Ground-space overlaps and the gap of a qutrit chain with a matrix-product ground state

On an infinite chain with the states |0⟩, |1⟩, |2⟩, Ω has amplitudes ⋯A(s₁)A(s₂)⋯, where
A(0) = [[0,2,0], [0,0,1], [0,0,0]]
A(1) = [[1,0,0], [0,3,0], [0,0,1]]
A(2) = [[0,0,0], [2,0,0], [0,2,0]]
In H = Σhᵢ, each h projects 3 adjacent sites on the kernel of their density matrix in Ω. Bound the bulk gap Δ.

All bounds are rounded outwards (lower ones down, upper ones up). Percentages come from the printed bounds.

The entries of A(s₁)A(s₂)A(s₃) give the 3-site states that occur in Ω:
(1,1): 12|012⟩ + 4|021⟩ + 4|102⟩ + |111⟩
(1,2): 4|002⟩ + 18|011⟩ + 8|020⟩ + 6|101⟩ + 2|110⟩
(1,3): 2|001⟩ + 6|010⟩ + 2|100⟩
(2,1): 4|022⟩ + 18|112⟩ + 6|121⟩ + 8|202⟩ + 2|211⟩
(2,2): 2|012⟩ + 6|021⟩ + 6|102⟩ + 27|111⟩ + 12|120⟩ + 12|201⟩ + 4|210⟩
(2,3): |011⟩ + 2|020⟩ + 3|101⟩ + 9|110⟩ + 4|200⟩
(3,1): 4|122⟩ + 12|212⟩ + 4|221⟩
(3,2): 2|112⟩ + 6|121⟩ + 4|202⟩ + 18|211⟩ + 8|220⟩
(3,3): |111⟩ + 2|120⟩ + 2|201⟩ + 6|210⟩
They span 9 of 27 dimensions. Products of length 2 span all 3×3 matrices and 3 sites have exactly 9 zero-energy states. So on any longer stretch those differ only by their end indices, and Ω is the infinite chain's only one.

Lower bounds. Let εₘ be the least nonzero level of m consecutive terms with open ends. Terms more than 2 apart commute, so their products are ≥ 0, and ‖h‖ ≤ 1. Squaring the block and adding its translates, as Knabe did, then gives Δ ≥ (mεₘ − 2²)/(m − 2), which no length below makes positive. A semidefinite program also finds a γ for which H² − γH splits into positive m-term pieces and positive distant products, so Δ ≥ γ.
m | largest matrix | εₘ ≥ | unknowns in the program | γ | seconds
3 | 51 | 0.3313 | 458 | 0.1658 | 0.3
4 | 141 | 0.2753 | – | not run | 0.06
5 | 393 | 0.2451 | – | not run | 0.3

The transfer map E(X) = ΣA(s)XA(s)ᵀ is [[1,4,0], [4,9,1], [0,4,1]] on X₁₁,X₂₂,X₃₃, [[3,2], [4,3]] on X₁₂,X₂₃ (likewise transposed) and 1 on X₁₃ (likewise transposed). From (x + 1)(x − 1)³(x − 11)(x² − 6x + 1)² = 0 its top eigenvalue is λ = 11, with left eigenvector L = diag(4, 10, 1) and right R = diag(2, 5, 2). The next in modulus is 5.828, so the correlation length is 1.57.

Inner products of n-site ground states are entries of Eⁿ, here block by block:
E²: [[17,40,4], [40,101,10], [16,40,5]]; [[17,12], [24,17]]; 1
E³: [[177,444,44], [444,1109,111], [176,444,45]]; [[99,70], [140,99]]; 1
They fix δ = ‖G_XY G_YZ − G_XYZ‖, where G projects on the zero-energy states of adjacent stretches X, Y, Z. Following Fannes, Nachtergaele and Werner, cover the chain by blocks XY of m terms, s = |X| = |Z| sites apart. Each is at least εₘ(1 − G), and those projectors add up to an operator with gap at least 1 − 2δ. Averaging over the s placements gives Δ ≥ (s/m)εₘ(1 − 2δ):
3+2+3 sites: δ ≤ 0.536, no bound
3+3+3 sites: δ ≤ 0.285, Δ ≥ (3/4)·0.2753·0.43 ≥ 0.0887
4+3+4 sites: δ ≤ 0.284, Δ ≥ (4/5)·0.2451·0.432 ≥ 0.0847
Nachtergaele's martingale method instead sorts an excitation by the leftmost site Z at which it leaves the ground space. If YZ has n sites and m terms, X is infinite and δ√n < 1, then Δ ≥ εₘ(1 − δ√n)²/m:
∞+4+1 sites: δ ≤ 0.152, δ√5 ≤ 0.34, Δ ≥ 0.3313·0.66²/3 ≥ 0.0481
∞+5+1 sites: δ ≤ 0.0802, δ√6 ≤ 0.197, Δ ≥ 0.2753·0.803²/4 ≥ 0.0443
∞+6+1 sites: δ ≤ 0.0425, δ√7 ≤ 0.113, Δ ≥ 0.2451·0.887²/5 ≥ 0.0385

One site has density matrix [[5,0,0], [0,23,0], [0,0,5]]/33. A single mode Σₓe^(ikx)(Oₓ − ⟨O⟩)Ω is orthogonal to Ω, so Δ is at most its energy f/S, where f and S are the Fourier sums over all x of ⟨O₀†HOₓ⟩ and of the connected Cₓ = ⟨O₀†Oₓ⟩. Cₓ and S come from unrounded values. Leaving out each O that repeats a bound:
O | ⟨O⟩ | C₀, C₁, C₂ | f | k | S | Δ ≤
|0⟩⟨0| | 5/33 | 140/1089, −101/5445, −0.00232 | 0.2400 − 0.08030 cos k + 0.004561 cos 2k | π/3 | 0.1127 | 1.76
|0⟩⟨1| | 0 | 23/33, 5/121, 103/1815 | 0.718 − 0.529 cos k + 0.0595 cos 2k | 0 | 394/385 | 0.243
|0⟩⟨2| | 0 | 5/33, 20/363, 20/3993 | 0.247 + 0.121 cos k − 0.0189 cos 2k | 0 | 3/11 | 1.29
|1⟩⟨0| | 0 | 5/33, 5/121, 103/1815 | 0.17355 − 0.059479 cos k + 0.055079 cos 2k | 0 | 184/385 | 0.354
|1⟩⟨1| | 23/33 | 230/1089, 80/1089, −80/11979 | 0.428 + 0.279 cos k − 0.0502 cos 2k | 0 | 0.346 | 1.90
Optimizing a plane wave of one tensor that replaces the A's on 1, 2, 3, 4 sites (18, 54, 162, 486 parameters, 2 s) gives Δ ≤ 0.1685, 0.1680, 0.1680, 0.1680 at k = 0.

So 0.1658 ≤ Δ ≤ 0.1680, a width of 1.3% of the upper bound. Overlapping blocks reach 53% of the upper bound, and the martingale method 29%.